Delsarte–Yudin and Cohn–Woo three-point bounds for 10 particles on the sphere S³ with the logarithmic repulsion −ln r

N = 10 classical particles lie on the unit sphere in ℝ⁴, and r is the chord between two. The energy E sums −ln r over all 45 pairs, and E₀ is its minimum.

Bounds are rounded outwards (lower ones down, upper ones up). The percentages that pairs and triples leave or close come from the printed bounds.

With t = x·y = 1 − r²/2, a pair has f(t) = −½ ln(2 − 2t). The zonal polynomials of S³ are P₁ = t, P₂ = (4t² − 1)/3, P₃ = 2t³ − t, P₄ = (16t⁴ − 12t² + 1)/5, … By the addition theorem, each structure factor S_k = 1 + (1/5) Σ_pairs P_k(t) is a sum of squares. For h = Σ c_k P_k,
E = 50 c₀ − 5 h(1) + Σ_pairs (f − h) + 5 Σ_(k≥1) c_k S_k,
so E₀ ≥ 50 c₀ − 5 h(1) if h ≤ f and c₁, c₂, … ≥ 0.

Where should h touch f? The uniform moments are ⟨t^j⟩ = 0, 1/4, 0, 1/8, … If S₁ to S_m vanished, a particle's 9 partners would have Σ t^j = 10⟨t^j⟩ − 1 = −1, 3/2, −1, 1/4, … up to j = m. Rule m, the Gauss or Radau quadrature for these sums, puts w partners at each root t of a polynomial. As f's derivatives are nonnegative, its Hermite interpolant there is an h ≤ f. Each has c_k ≥ 0, and proves E₀ ≥ 5 Σ w f. The last column is the rule's own 1 + Σ w P_(m+1)(t), which no real configuration can make negative. All entries are calculated from the unrounded t and w.
m | polynomial | t (w) | f(t) | lower bound | S_(m+1)
1 | 9t + 1 | −1/9 (9) | −0.3993 | −17.97 | −1.9
2 | (t + 1)(16t − 1) | −1 (1.47), 1/16 (7.53) | −0.6931, −0.3143 | −16.930 | −0.94
3 | 10t² + 6t − 1 | −0.736 (2.55), 0.136 (6.45) | −0.6223, −0.2735 | −16.7566 | 1.6
At m = 4, the rule has a root outside (−1, 1). Rule 3 has S₅ = 2.4, S₆ = −0.011, S₇ = 0.43, S₈ = 1.4, S₉ = 1.3. Imposing S_k ≥ 0 up to k = 16 gives −16.7565.

For an explicit h of degree 3, round the nodes to −0.7, −0.7, 0.1, 0.1 (doubled where h is tangent). Calculated unrounded and shown to 5 decimals, f's divided differences are
order 0: −0.61189, −0.61189, −0.29389, −0.29389
order 1: 0.29412, 0.39749, 0.55556
order 2: 0.12922, 0.19758
order 3: 0.08545
h = −0.61189 + 0.29412(t + 0.7) + 0.12922(t + 0.7)² + 0.08545(t + 0.7)²(t − 0.1)
= −0.34687 + 0.50493t + 0.2403t² + 0.08545t³
= −0.2868 + 0.54766 P₁ + 0.18023 P₂ + 0.04272 P₃.
Here f − h = (t + 0.7)²(t − 0.1)² f⁽⁴⁾(ξ)/24 ≥ 0, h(1) = 0.48381 and E₀ ≥ −16.760.

Could real particles follow rule 3? Call its shells A, B. The polynomials ℓ_a = Σ ℓ_ak P_k that are 1 on shell a and 0 on the others are 0.1559 − 1.1471 P₁, 0.8441 + 1.1471 P₁. Sums of their products would be uniform averages, so a pair in shell c, at t, would carry 10 Σ ℓ_ak ℓ_bk P_k(t)/n_k − ℓ_a(1)δ_bc − ℓ_b(1)δ_ac triangles with the other sides a and b, where n_k = 1, 4 counts harmonics. The table uses the unrounded t and ℓ.
ab on c | Gram determinant | count
AA on A | −1.422 | −0.195
AB on A | 0.046 | 1.745
BB on A | 0.394 | 4.705
AA on B | 0.046 | 0.69
AB on B | 0.394 | 1.86
BB on B | 0.95 | 3.59
The count is negative for AA on A. About one particle, each of its B partners would see others at azimuthal cosines −0.769 (×1.86), 0.12 (×3.59), so (from the unrounded values) their structure factors on S² would start 0, 0, 0.4, 1.57, 2.53, −0.41, first negative at k = 6.

For three distinct particles x, y, z let u = x·y, v = x·z, p = y·z − uv and q = (1 − u²)(1 − v²). The zonal polynomials of the azimuths about x become Q₀ = 1, Q₁ = p, Q₂ = (3p² − q)/2, Q₃ = (5p³ − 3pq)/2, Q₄ = (35p⁴ − 30p²q + 3q²)/8, Q₅ = (63p⁵ − 70p³q + 15pq²)/8, … Averaged over triples, M_k[i, j] = 8⟨u^i v^j Q_k⟩ + ⟨u^(i+j) (1 − u²)^k⟩ is positive semidefinite, by the same addition theorem, and the Gram determinant requires q ≥ p². A semidefinite program adds this up to total degree D, and interval arithmetic verifies its bound.
D | moments | nearest shells t (w) with w > 0.06, uncertified | lower bound | seconds
6 | 22 | −1 (0.4), −0.69 (2), −0.06 (2), 0.19 (4.7) | −16.7357 | 0.09
8 | 40 | −0.8 (2), −0.07 (1.8), 0.05 (3.2), 0.3 (1.9) | −16.711681 | 0.5
10 | 66 | −0.81 (2), 0 (5), 0.31 (2) | −16.71152933 | 1.8

The best of 1000 numerical descents has, numerically, the same distances around every particle. Its pairs lie at t = −0.809 (×10), 0 (×25), 0.309 (×10), where f = −0.6430, −0.3466, −0.1618 (at the unrounded t). Its verified energy gives −16.71152933 ≤ E₀ ≤ −16.71152931. Random positions average −11.250, so the correlation energy (the amount that the upper bound saves) is 5.462. Pairs alone leave 0.82% of the correlation energy. Triples close 46.3% of that at D = 6, 99.7% at D = 8 and over 99.9% at D = 10, leaving under 10⁻⁵%.

At D = 8 the gain over pairs (uncertified) falls to 38% without M₁ and 68% without M₂. It stays above 95% without any one of q ≥ p², M₀, M₃ and M₄. At D = 10, no pair's slack can exceed the gap, so interval bounds on it show that a ground state has every r in [1.175, 1.177], [1.413, 1.416] or [1.901, 1.903].